Certified correlations of the spin-(1, ½) XYZ comb

Each cell n ∈ ℤ has spins aₙ and bₙ of lengths 1 and ½ (ħ = 1), and

H = Σₙ [−aˣₙaˣₙ₊₁ − 0.25 (aʸₙaʸₙ₊₁ + aʸₙbʸₙ) − 1.5 (aᶻₙaᶻₙ₊₁ + aᶻₙbᶻₙ) − aˣₙbˣₙ].

Bound the mean of O = aᶻₙaᶻₙ₊₁, averaged over n, in every ground state, and then other correlations.

Bounds, including those on probabilities, are rounded outwards (lower ones down, upper ones up). Widths and probabilities come from the printed bounds.

The spectrum of O runs from −1 to 1. A matrix-product state of bond dimension χ = 32 has energy at most U = −2.2979 per cell. A ground state of H is a trial state for H + tΣₙO, so if that operator's energy is at least L(t), then t⟨O⟩ ≥ L(t) − U.

For t = 0.5, that operator is the sum of the translates of

K = −0.92 aˣ₁aˣ₂ − 0.08 aˣ₂aˣ₃ − 0.54 aʸ₁aʸ₂ + 0.29 aʸ₂aʸ₃ − 0.98 aᶻ₁aᶻ₂ − 0.02 aᶻ₂aᶻ₃ − 0.12 aˣ₁bˣ₁ − 0.88 aˣ₂bˣ₂ + 0.16 aʸ₁bʸ₁ − 0.41 aʸ₂bʸ₂ − 0.18 aᶻ₁bᶻ₁ − 1.32 aᶻ₂bᶻ₂.

The sectors of K begin at −1.868 for even parity under Π(−1)^(s − m) and −1.864 for odd. So ⟨O⟩ ≥ (−1.868 + 2.2979)/0.5 ≥ 0.859.

For t = −2, take

K = −0.84 aˣ₁aˣ₂ − 0.16 aˣ₂aˣ₃ − 0.46 aʸ₁aʸ₂ + 0.21 aʸ₂aʸ₃ − 3.48 aᶻ₁aᶻ₂ − 0.02 aᶻ₂aᶻ₃ − 0.46 aˣ₁bˣ₁ − 0.54 aˣ₂bˣ₂ − 0.125 aʸ₁bʸ₁ − 0.125 aʸ₂bʸ₂ − 0.08 aᶻ₁bᶻ₁ − 1.42 aᶻ₂bᶻ₂.

The sectors of K begin at −4.2772 for even parity and −4.259 for odd. So ⟨O⟩ ≤ (−4.278 + 2.2979)/(−2) ≤ 0.991.

Averaged over translations, any state's density matrix on the consecutive sites a₁, b₁, a₂, b₂, a₃, b₃ (written a₁…b₃) has equal marginals on its first and last four spins. Minimizing the energy over all such matrices, at round values of t picked with hindsight from the optimization below, gives:

t | L(t) | ⟨O⟩
−2 | −4.273 | ≤ 0.988
−1 | −3.283 | ≤ 0.986
−0.5 | −2.791 | ≤ 0.987
0.2 | −2.1163 | ≥ 0.908
0.5 | −1.846 | ≥ 0.903
1 | −1.598 | ≥ 0.699

With t optimized for each side, and shown rounded, the interval closes as follows. Each row rests on separate certificates, which are not printed. Widths are fractions of the operator's spectral range.

best cluster tried of each length, by L(0) | L(0) | best t (lower, upper) | ⟨O⟩ | width | time
a₁b₁a₂ | −2.368 | 0.583, −4.7 | 0.719 to 0.996 | 14% | 0.05 s
a₁…b₂ | −2.368 | 0.585, −4.6 | 0.719 to 0.996 | 14% | 0.06 s
a₁…a₃ | −2.308 | 0.317, −0.85 | 0.897 to 0.985 | 4.4% | 0.2 s
a₁…b₃ | −2.3058 | 0.31, −0.78 | 0.914 to 0.984 | 3.5% | 0.8 s

Without any U, a₁…b₃ allows −1 to 1; with U = −2.24999 (χ = 1), 0.811 to 1.

The same method bounds other means. The last two columns, from the density matrix that gives L(0) and from the trial state, are uncertified.

operator | spectral range | proved on a₁…b₃ | width | at L(0) | trial state
aˣₙaˣₙ₊₁ | 2 | 0.055 to 0.176 | 6.1% | 0.111 | 0.081
aʸₙaʸₙ₊₁ | 2 | −0.110 to −0.042 | 3.4% | −0.077 | −0.066
aᶻₙaᶻₙ₊₁ | 2 | 0.914 to 0.984 | 3.5% | 0.957 | 0.968
aˣₙbˣₙ | 1 | 0.027 to 0.103 | 7.6% | 0.064 | 0.059
aʸₙbʸₙ | 1 | −0.088 to −0.022 | 6.6% | −0.055 | −0.053
aᶻₙbᶻₙ | 1 | 0.468 to 0.495 | 2.7% | 0.486 | 0.490
(aᶻₙ)² | 1 | 0.951 to 0.991 | 4.0% | 0.975 | 0.982
bˣₙaˣₙ₊₁ | 1 | −0.008 to 0.062 | 7.0% | 0.026 | 0.018
bᶻₙaᶻₙ₊₁ | 1 | 0.456 to 0.493 | 3.7% | 0.479 | 0.484

These averages over n have consequences. The term −0.25 aʸₙaʸₙ₊₁ has a positive mean energy, at least 0.010. The term −0.25 aʸₙbʸₙ has a positive mean energy, at least 0.0055. The spin aₙ has z component 0 with mean probability 0.9 to 4.9%. The sign of ⟨bˣₙaˣₙ₊₁⟩ stays open.